A stack of four layers of electrons and holes

Fermions with the Coulomb interaction fill parallel planes, each with density 1/(πr_s²) and a neutralizing background in that plane, with no tunnelling. In Hartree units, we bound the ground-state energy per particle, ε, for d = 20, 40 and 100.

Layer | Height z | Charge | r_s | Flavours | Principal masses
1 | 0 | −1 | 30 | 6 | 0.5, 4.5
2 | d | −1 | 30 | 2 | 5, 10
3 | 3d | 1 | 40 | 2 | 5, 25
4 | 4d | 1 | 30 | 6 | 1

Bounds on ε are rounded outwards (lower ones down, upper ones up). Gaps and the trial's gain come from the printed numbers.

A layer with ν flavours has kinetic energy at least t = 1/(ν m r_s²), and its Fermi sea has the exchange energy −8/(3π√ν r_s), with m the masses' geometric mean and exchange reduced by the ellipse. From above, each layer is independently a sea, a polarized sea or a crystal (a polarized determinant of Gaussians on a triangular lattice). Let x be its share of the particles.

Layer | Share x | t | Exchange | Best state | Kinetic | Potential
1 | 16/57 | 0.000123 | −0.0107 | crystal | 0.00292 | −0.03377
2 | 16/57 | 0.0000786 | −0.0199 | crystal | 0.00104 | −0.03577
3 | 9/57 | 0.0000280 | −0.0144 | crystal | 0.000649 | −0.02706
4 | 16/57 | 0.000185 | −0.0116 | crystal | 0.00308 | −0.03426
So Σxt = 0.00011 and ε ≤ −0.0313.

From below (Onsager, Lieb–Narnhofer), smear each charge of layer i, and its background, over a ball of radius Rᵢ, and let zᵢⱼ be the layers' distances. By Newton's theorem that can only lower repulsion, and leaves attraction alone if Rᵢ + Rⱼ ≤ zᵢⱼ. The smeared energy is positive, once the self-energies 3x/(5R) are added. A sheet's potential is −2πn|z|, so unsmearing the backgrounds costs xᵢ⟨|zᵢⱼ + h − h′| − zᵢⱼ⟩/r_s,j² for each ordered pair of layers, h and h′ being heights in their balls. Within a layer that's 18xR/(35r_s²). For hollow shells 3/5 and 18/35 become 1/2 and 2/3.

d = 20 | 1 | 2 | 3 | 4
R | 26.8 | 20.7 | 19.3 | 28.6
R/r_s | 0.89 | 0.69 | 0.48 | 0.95
self-energy | 0.00628 | 0.00814 | 0.00491 | 0.00589
own background | 0.00430 | 0.00332 | 0.00098 | 0.00459
Opposite charges about touch for 2–3 (20.7 + 19.3 ≤ 40). The overlap 1–2 (26.8 + 20.7 > 20) costs 0.00077 and 3–4 (19.3 + 28.6 > 20) costs 0.00046. So ε ≥ 0.00011 − 0.02522 − 0.01319 − 0.00123, which certifies −0.0396.

d = 40 | 1 | 2 | 3 | 4
R | 31 | 31 | 38 | 31
R/r_s | 1.0 | 1.0 | 0.95 | 1.0
self-energy | 0.00543 | 0.00543 | 0.00249 | 0.00543
own background | 0.00497 | 0.00497 | 0.00193 | 0.00497
The overlap 3–4 (38 + 31 > 40) costs 0.00014 and 1–2 (31 + 31 > 40) costs 0.00010. So ε ≥ 0.00011 − 0.01878 − 0.01684 − 0.00024, which certifies −0.0358.

d = 100 | 1 | 2 | 3 | 4
R | 32 | 32 | 43 | 32
R/r_s | 1.1 | 1.1 | 1.1 | 1.1
self-energy | 0.00526 | 0.00526 | 0.00220 | 0.00526
own background | 0.00513 | 0.00513 | 0.00218 | 0.00513
No two layers' balls overlap. So ε ≥ 0.00011 − 0.01798 − 0.01757, which certifies −0.0355.

ε ≥ | d = 20 | d = 40 | d = 100
equal shells | −0.0404 (R = 20) | −0.0373 (R = 26) | −0.0371 (R = 27)
unequal shells | −0.0402 | −0.0372 | −0.0369
unequal balls | −0.0396 | −0.0358 | −0.0355
best gap/0.0314, the trial's gain over Σxt | 26% | 14% | 13%